Blume–Capel model on the breathing pyrochlore lattice, with J₁, J₂, J₃, h and D

The infinite breathing pyrochlore lattice has sites (0,0,0), (2,2,0), (2,0,2), (0,2,2), repeated with periods (5,5,0), (5,0,5) and (0,5,5), with metric R² = x² + y² + z². Each site has a spin S = 0 or ±1, and H = Σ J SᵢSⱼ + Σ D Sᵢ² − Σ h Sᵢ, counting each pair once, with couplings labelled by symmetry class.

class | R² | example | pairs per site
1 | 8 | (0,0,0) to (2,2,0) | 3/2
2 | 18 | (−3,−3,0) to (0,0,0) | 3/2
3 | 38 | (0,0,0) to (5,−3,2) | 6

Bound the ground-state energy per site, E₀, for (J₁, J₂, J₃, h, D) = (−4, 1, 1, 9, 3), (5, 2, 2, 23, 1), (3, −1, 1, 11, 3) and (12, 9, −4, 19, 21).

With spatial averages M = ⟨S⟩, Q = ⟨S²⟩ and C = ⟨SᵢSⱼ⟩, the energy per site is E = (3/2)J₁C₁ + (3/2)J₂C₂ + 6J₃C₃ − hM + DQ. An inequality that holds in every state of a small cluster can be averaged over all the cluster's symmetry images. That makes it a linear constraint on these moments in any configuration, periodic or not. Below, a, b, c, … are the values on a cluster's sites, in order, and brackets give the classes of their pairs. Each step adds a constraint that the last optimum violates, and minimizes E again. The steps were picked from a wider search, with the final certificate known.

For (−4, 1, 1, 9, 3), E = −9M + 3Q − 6C₁ + (3/2)C₂ + 6C₃. Term by term, E ≥ −45/2 at the moments (M, Q, C₁, C₂, C₃) = (1, 0, 1, −1, −1).
On the site a (0,0,0), the integer N = a has ⟨N⟩ = M and ⟨N²⟩ = Q, so N(N−1) ≥ 0 gives L₁ = −M + Q ≥ 0. It was −1 at the last optimum; now linear programming gives E ≥ −39/2 at (1, 1, 1, −1, −1).
On (0,0,0), (5,−3,2) [in class 3], (a+b)(a+b−1) ≥ 0 gives L₂ = −M + Q + C₃ ≥ 0. It was −1; now E ≥ −27/2 at (1, 1, 1, −1, 0).
On (−3,−3,0), (0,0,0) [in class 2], (a+b−1)(a+b−2) ≥ 0 gives L₃ = 1 − 3M + Q + C₂ ≥ 0. It was −2; now E ≥ −23/2 at (1/3, 1, 1, −1, −2/3).
On the sites of L₃, (a+b)(a+b−1) ≥ 0 gives L₄ = −M + Q + C₂ ≥ 0. It was −1/3; now E ≥ −45/4 at (1/2, 1, 1, −1/2, −1/2).
On the sites of L₂, −a − b + ab ≥ −1 in all 3² states, so L₅ = 1 − 2M + C₃ ≥ 0. It was −1/2; now E ≥ −21/2 at (0, 1, 1, −1, −1).
On the regular tetrahedron a (0,−3,−3), b (−3,0,−3), c (−3,−3,0), d (0,0,0) [all pairs in class 2], N = a+b+c+d has ⟨N⟩ = 4M and ⟨N²⟩ = 4Q + 12C₂, so (N−1)(N−2) ≥ 0 gives L₆ = 1 − 6M + 2Q + 6C₂ ≥ 0. It was −3; now E ≥ −39/4 at (0, 1, 1, −1/2, −1).
On (−3,−3,0), (0,0,0), (2,0,2) [bc in class 1; ab in 2; ac in 3], −ab + ac − bc ≥ −1 in all 3³ states, so L₇ = 1 − C₁ − C₂ + C₃ ≥ 0. It was −1/2; now E ≥ −63/8 at (5/8, 5/8, 1, 1/4, 1/4).
On (0,0,0), (2,2,0) [in class 1], (a−b)(a−b−1) ≥ 0 gives L₈ = Q − C₁ ≥ 0. It was −3/8; now E ≥ −15/2 at (1/2, 1, 1, 0, 0).
The certificate is E + 15/2 = (3/2)L₅ + L₆ + (9/2)L₇ + L₈ + (1/2)(1 − C₁), in which no term is negative. From above, a search of periodic cells suggests S = −1 at (0,0,0), (2,2,0), (2,0,2), (0,2,2); otherwise S = +1, with periods (10,0,0), (0,10,0), (0,0,10) (16-site cell). Per cell SᵢSⱼ sums to 24 over 24, 0 over 24 and 0 over 96 pairs, which matches the optimum, so E₀ = −15/2.
Relative to the ordering energy (a uniformly random configuration’s energy minus this one’s), 2 + 15/2 = 19/2, the gap went 158%, 126%, 63%, 42%, 39%, 32%, 24%, 3.9%, 0, and dropping one constraint reopens it to 3.9% (L₅), 32% (L₆), 24% (L₇) or 3.9% (L₈). As Q = 1 + L₈ − (1 − C₁), and Q ≤ 1 always, any configuration within ε of E₀ has 1 − 2ε ≤ Q ≤ 1.

For (5, 2, 2, 23, 1), E = −23M + Q + (15/2)C₁ + 3C₂ + 12C₃. With L₁ to L₈, E ≥ −20 at (0, 1, −1, −1/2, −1).
On the tetrahedron a (−3,−3,0), b (0,0,0), c (2,0,2), d (0,2,2) [bc, bd, cd in 1; ab in 2; ac, ad in 3], N = a+b+c+d has ⟨N⟩ = 4M and ⟨N²⟩ = 4Q + 6C₁ + 2C₂ + 4C₃, so (N−1)(N−2) ≥ 0 gives L₉ = 1 − 6M + 2Q + 3C₁ + C₂ + 2C₃ ≥ 0. It was −5/2; now E ≥ −55/4 at (0, 1, −1/6, −1/2, −1).
On a (0,−3,−3), b (5,−5,0), c (0,0,0), d (2,2,0), e (5,−3,2), f (2,0,2), add these lines, whose means follow the arrows:
  −(b + e) − 2(a + c + d + f) → −10M
  cd + cf + df − be → 2C₁
  ac → C₂
  ab + ad + af + bf + ce + de → 6C₃
Over 3⁶ states the least sum is −5, so L₁₀ = 5 − 10M + 2C₁ + C₂ + 6C₃ ≥ 0. It was −11/6; now E ≥ −385/34 at (−11/34, 1, −12/17, −14/17, −1).
On the regular tetrahedron a (0,0,0), b (2,2,0), c (2,0,2), d (0,2,2), add:
  −(a + b + c + d) → −4M
  ab + ac + ad + bc + bd + cd → 6C₁
Over 3⁴ states the least sum is −2, so L₁₁ = 1 − 2M + 3C₁ ≥ 0. It was −8/17; now E ≥ −675/62 at (−17/62, 25/31, −16/31, −22/31, −1).
On the tetrahedron a (−3,0,−3), b (−3,−3,0), c (0,0,0), d (0,2,2), add:
  −(a + b + c + d) → −4M
  cd → C₁
  ab + ac + bc → 3C₂
  ad + bd → 2C₃
Over 3⁴ states the least sum is −2, so L₁₂ = 2 − 4M + C₁ + 3C₂ + 2C₃ ≥ 0. It was −48/31; now E ≥ −21/2 at (1/2, 1, 0, 0, 0).
The certificate is E + 21/2 = (1/2)L₉ + (7/4)L₁₀ + (3/4)L₁₁ + (1/4)L₁₂. Take S = −1 where x + y ≡ 0 mod 5; otherwise S = +1 (4-site cell). Per cell SᵢSⱼ sums to 0 over 6, 0 over 6 and 0 over 24 pairs, which matches the optimum, so E₀ = −21/2.
Relative to the ordering energy, 2/3 + 21/2 = 67/6, the gap went 85%, 29%, 7.4%, 3.5%, 0, and dropping one constraint reopens it to 3.1% (L₉), 24% (L₁₀), 7.0% (L₁₁) or 3.5% (L₁₂).

For (3, −1, 1, 11, 3), E = −11M + 3Q + (9/2)C₁ − (3/2)C₂ + 6C₃. With L₁ to L₁₂, E ≥ −11/2 at (1/2, 1/2, 0, 1, 0).
On the regular tetrahedron a (0,0,0), b (2,2,0), c (2,0,2), d (0,2,2) [all pairs in class 1], N = a+b+c+d has ⟨N⟩ = 4M and ⟨N²⟩ = 4Q + 12C₁, so (N−1)(N−2) ≥ 0 gives L₁₃ = 1 − 6M + 2Q + 6C₁ ≥ 0. It was −1; now E ≥ −145/28 at (13/56, 41/56, −5/28, 19/28, −1/2).
On a (−3,0,−3), b (−3,−3,0), c (0,0,0), d (−5,5,0), e (−8,0,2), f (0,2,2) [cf in 1; ab, ac, bc in 2; ad, af, be, bf, de, df in 3; ae, cd in a further class 4, with R² = 50; bd, ce, ef in a further class 6, with R² = 68], N = 2a+b−2c+d+e+f has ⟨N⟩ = 4M and ⟨N²⟩ = 12Q − 4C₁ − 8C₂ + 16C₃, so (N−1)(N−2) ≥ 0 gives L₁₄ = 1 − 6M + 6Q − 2C₁ − 4C₂ + 8C₃ ≥ 0. It was −33/14; now E ≥ −59/14 at (5/14, 6/7, −2/21, 10/21, −2/7).
On a (−3,0,−3), b (0,0,0), c (−5,5,0), d (−5,−3,2), e (0,2,2), f (−3,2,5), add:
  −2(b + e) − 4(a + f) − 6(c + d) → −24M
  2(a² + f²) → 4Q
  −4be → −4C₁
  −4(ab + ef) → −8C₂
  6(ae + bf) + 5(ac + df) + 4(bd + ce) + ad + cf → 32C₃
  4cd − 4af → 0, in class 6
Over 3⁶ states the least sum is −16, so L₁₅ = 4 − 6M + Q − C₁ − 2C₂ + 8C₃ ≥ 0. It was −3/7; now E ≥ −4 at (1/2, 1, 0, 1, 0).
The certificate is E + 4 = L₅ + (7/8)L₁₃ + (1/8)L₁₄ + (1/2)L₁₅. Take S = −1 at (0,−3,−3), (−3,0,−3), (−3,−3,0), (0,0,0); otherwise S = +1, with periods (10,0,0), (0,10,0), (0,0,10) (16-site cell). Per cell SᵢSⱼ sums to 0 over 24, 24 over 24 and 0 over 96 pairs, which matches the optimum, so E₀ = −4.
Relative to the ordering energy, 2 + 4 = 6, the gap went 25%, 20%, 3.6%, 0, and dropping one constraint reopens it to 5.2% (L₅), 4.0% (L₁₃), 4.7% (L₁₄) or 3.6% (L₁₅). The simpler choice of S = −1 where x + y ≡ 0 mod 5; otherwise S = +1 (4-site cell) has moments (1/2, 1, 0, 0, 0), so the certificate's nonzero terms are L₁₄ = 4 and L₁₅ = 2, and it lies (1/8)·4 + (1/2)·2 = 3/2 above the lower bound.

For (12, 9, −4, 19, 21), E = −19M + 21Q + 18C₁ + (27/2)C₂ − 24C₃. With L₁ to L₁₅, E ≥ −73/2 at (−1, 0, −1, −1, 1).
On the sites of L₃, (a+b)(a+b+1) ≥ 0 gives L₁₆ = M + Q + C₂ ≥ 0. It was −2; now E ≥ −27 at (0, 0, −1/6, 0, 1).
On the sites of L₈, (a+b)(a+b−1) ≥ 0 gives L₁₇ = −M + Q + C₁ ≥ 0. It was −1/6; now E ≥ −213/8 at (0, 1/4, −1/4, −1/4, 1).
On (−5,2,−3), (−3,−3,0), (0,0,0) [bc in 2; ab, ac in 3], (b+c−a)(b+c−a−1) ≥ 0 gives L₁₈ = −M + 3Q + 2C₂ − 4C₃ ≥ 0. It was −15/4; now E ≥ −83/16 at (−1/16, 7/16, −3/8, −3/8, 5/32).
On the sites of L₆, N = a+b+c+d has ⟨N⟩ = 4M and ⟨N²⟩ = 4Q + 12C₂, so N(N−1) ≥ 0 gives L₁₉ = −M + Q + 3C₂ ≥ 0. It was −5/8; now E ≥ −61/12 at (−1/6, 1/3, −4/9, −1/6, 5/24).
On a (2,−3,−5), b (0,−3,−3), c (7,−3,0), d (0,0,0), e (2,2,0), f (5,−3,2), g (2,0,2) [ab, cf, de, dg, eg in 1; bd, fg in 2; ad, be, bg, cg, df, ef in 3; ac, ae, bf, ce in 4; af, ag, bc, cd in a further class 5, with R² = 58], N = a+b+c−d−e+f−g has ⟨N⟩ = M and ⟨N²⟩ = 7Q + 10C₁ − 4C₂ − 12C₃, so N(N−1) ≥ 0 gives L₂₀ = −M + 7Q + 10C₁ − 4C₂ − 12C₃ ≥ 0. It was −34/9; now E ≥ −5/2 at (1/4, 1/4, 0, 0, 1/8).
The certificate is E + 5/2 = (1/10)L₁ + (5/2)L₆ + (3/5)L₁₈ + (3/2)L₁₉ + (9/5)L₂₀. Take S = +1 at (5,2,−3), (0,0,0), (−3,5,2), (2,−3,5); otherwise S = 0, with periods (10,0,0), (0,10,0), (0,0,10) (16-site cell). Per cell SᵢSⱼ sums to 0 over 24, 0 over 24 and 12 over 96 pairs, which matches the optimum, so E₀ = −5/2.
Relative to the ordering energy, 14 + 5/2 = 33/2, the gap went 206%, 148%, 146%, 16%, 16%, 0, and dropping one constraint reopens it to 8.8% (L₆), 8.8% (L₁₈), 8.3% (L₁₉) or 16% (L₂₀). Dropping just L₁ costs nothing. For general couplings the multipliers are (35J₃ + 10D − 2J₁ − 5J₂)/10 on L₁, (h − 3J₃ − D)/4 on L₆, (−9J₁ − 30J₃)/20 on L₁₈, (J₁ + J₂ + 5J₃ − h + D)/2 on L₁₉ and 3J₁/20 on L₂₀. Varying D alone, the proof holds for 209/10 ≤ D ≤ 31. Above 31 the structure is beaten by S = 0 everywhere, with moments (0, 0, 0, 0, 0).

The searches whose results were kept took 0.9 s.